Counting the bound states of a sech-type well in two-dimensional hyperbolic space

(a) A particle in two-dimensional hyperbolic space of curvature −1 has H = −∇² + V with V = −4 sech²r − 4 sech⁴r (ħ²/2m = 1), where r is the distance from a fixed point. How many levels E₀ < E₁ < … lie below the continuum among radial states? Also enclose the highest of them.
(b) As in (a), with V = −12 sech²r − 4 sech⁴r.
(c) As in (a), with V = −20 sech²r − 4 sech⁴r.

Bounds are rounded outwards (lower ones down, upper ones up). Gaps and percentages come from the rounded numbers as printed.

(a) All levels below are those among radial states. Here ∇²ψ = ψ″ + ψ′ coth r, with weight sinh r. Put y = sech²r ∈ (0, 1], so that y′ = −2y tanh r, tanh²r = 1 − y and V = −4y − 4y². The continuum starts at 1/4, which is also the min–max value of any level that doesn't exist.

The Pöschl–Teller potential V₀ = −35y/4 has levels eₙ = 1/4 − (2 − 2n)² for n < 1, and a continuum from 1/4. Since
  V − V₀ = 19y/4 − 4y² = y(19/4 − 4y) ≥ 0
min–max gives E₁ ≥ 1/4. So there is at most one level among radial states.

The state ψ = (sech r)^a has ⟨yⁿ⁺¹⟩/⟨yⁿ⟩ = (2a + 2n − 1)/(2a + 2n + 1), and kinetic energy 2a²/(2a + 1). So ⟨H⟩ = 2a²/(2a + 1) − 4(2a − 1)/(2a + 1) − 4(2a − 1)/(2a + 3), which has a minimum near a = 2.45, and a = 5/2 gives E₀ ≤ 25/12 − 8/3 − 2 = −31/12 < −2.583. That is below 1/4, so the count among radial states is exactly one.

For real W(r), integrating ‖ψ′ + Wψ‖² by parts gives H = A†A + U, with A = d/dr + W and U = V + div W − W², where div W = W′ + W coth r. As A†A ≥ 0, E₀ ≥ inf U, and a number lies under U if the difference can be written with no negative term. With W = a tanh r, U = a − a² + (a² + a − 4)y − 4y², and inf U is largest near a = 2.37. For W = (7/3) tanh r,
  div W = 7/3 + 7y/3 and W² = 49/9 − 49y/9
  U = −28/9 + 34y/9 − 4y²
  U + 10/3 = 2/9 + 34y/9 − 4y² = (1 − y)(2/9 + 4y) ≥ 0
so E₀ ≥ −10/3 > −3.334.

So −3.334 ≤ E₀ ≤ −2.583, a gap of 26% of its binding energy (2.84). Numerically (uncertified) E₀ ≈ −2.5886. On the same scale the lower bound misses it by 26%, and the upper by 0.20%.

(b) Put y = sech²r ∈ (0, 1], so that y′ = −2y tanh r, tanh²r = 1 − y and V = −12y − 4y².

The Pöschl–Teller potential V₀ = −20y has levels eₙ = 1/4 − (7/2 − 2n)² for n < 7/4, and a continuum from 1/4. Since
  V − V₀ = 8y − 4y² = y(8 − 4y) ≥ 0
min–max gives E₂ ≥ 1/4. So there are at most two levels among radial states.

Take φ = (sech r)^(3/2) and the orthogonal χ = (y − 1/2)φ. Matrix elements are taken as (g, Hh) = ∫(g′h′ + Vgh). Averaging over the normalized φ², ⟨yⁿ⁺¹⟩/⟨yⁿ⟩ = (n + 1)/(n + 2), so ⟨y⟩ = 1/2, ⟨y²⟩ = 1/3, ⟨y³⟩ = 1/4 and ⟨y⁴⟩ = 1/5. Then
  (φ, Hφ) = ⟨9/4 − 57y/4 − 4y²⟩ = 9/4 − 57/8 − 4/3 = −149/24
  (φ, Hχ) = ⟨−9/8 + 99y/8 − 61y²/4 − 4y³⟩ = −9/8 + 99/16 − 61/12 − 1 = −49/48
  (χ, Hχ) = ⟨9/16 − 141y/16 + 57y²/2 − 81y³/4 − 4y⁴⟩ = 9/16 − 141/32 + 19/2 − 81/16 − 4/5 = −33/160
  ‖χ‖² = ⟨1/4 − y + y²⟩ = 1/4 − 1/2 + 1/3 = 1/12
The Ritz values solve (E + 149/24)(E + 99/40) = 2401/192, so E₀ ≤ −521/120 − √((28/15)² + 2401/192) < −8.340 and E₁ ≤ −521/120 + √((28/15)² + 2401/192) < −0.342. That is below 1/4, so the count among radial states is exactly two.

The Pöschl–Teller potential V₀ = −4161y/256 has levels eₙ = 1/4 − (49/16 − 2n)² for n < 49/32, and a continuum from 1/4. Since
  V − V₀ = 1089y/256 − 4y² = y(1089/256 − 4y) ≥ 0
min–max gives E₁ ≥ −225/256.

So −0.879 ≤ E₁ ≤ −0.342, a gap of 88% of its binding energy (0.613). Numerically (uncertified) E₁ ≈ −0.3629. On the same scale the lower bound misses it by 84%, and the upper by 3.4%.

(c) Put y = sech²r ∈ (0, 1], so that y′ = −2y tanh r, tanh²r = 1 − y and V = −20y − 4y².

The Pöschl–Teller potential V₀ = −99y/4 has levels eₙ = 1/4 − (4 − 2n)² for n < 2, and a continuum from 1/4. Since
  V − V₀ = 19y/4 − 4y² = y(19/4 − 4y) ≥ 0
min–max gives E₂ ≥ 1/4. So there are at most two levels among radial states.

Take φ = sech²r and the orthogonal χ = (y − 3/5)φ. Averaging over the normalized φ², ⟨yⁿ⁺¹⟩/⟨yⁿ⟩ = (2n + 3)/(2n + 5), so ⟨y⟩ = 3/5, ⟨y²⟩ = 3/7, ⟨y³⟩ = 1/3 and ⟨y⁴⟩ = 3/11. Then
  (φ, Hφ) = ⟨4 − 24y − 4y²⟩ = 4 − 72/5 − 12/7 = −424/35
  (φ, Hχ) = ⟨−12/5 + 112y/5 − 128y²/5 − 4y³⟩ = −12/5 + 336/25 − 384/35 − 4/3 = −664/525
  (χ, Hχ) = ⟨36/25 − 456y/25 + 1204y²/25 − 156y³/5 − 4y⁴⟩ = 36/25 − 1368/125 + 516/25 − 52/5 − 12/11 = −488/1375
  ‖χ‖² = ⟨9/25 − 6y/5 + y²⟩ = 9/25 − 18/25 + 3/7 = 12/175
The Ritz values solve (E + 424/35)(E + 854/165) = 110224/4725, so E₀ ≤ −1997/231 − √((4007/1155)² + 110224/4725) < −14.59 and E₁ ≤ −1997/231 + √((4007/1155)² + 110224/4725) < −2.69. That is below 1/4, so the count among radial states is exactly two.

The Pöschl–Teller potential V₀ = −3445y/144 has levels eₙ = 1/4 − (47/12 − 2n)² for n < 47/24, and a continuum from 1/4. Since
  V − V₀ + 1/8 = 1/8 + 565y/144 − 4y² = 4y(1 − y) + (1/8 − 11y/144) ≥ 0
min–max gives E₁ ≥ −493/144 − 1/8 = −511/144.

So −3.55 ≤ E₁ ≤ −2.69, a gap of 28% of its binding energy (3.05). Numerically (uncertified) E₁ ≈ −2.800. On the same scale the lower bound misses it by 25%, and the upper by 3.6%.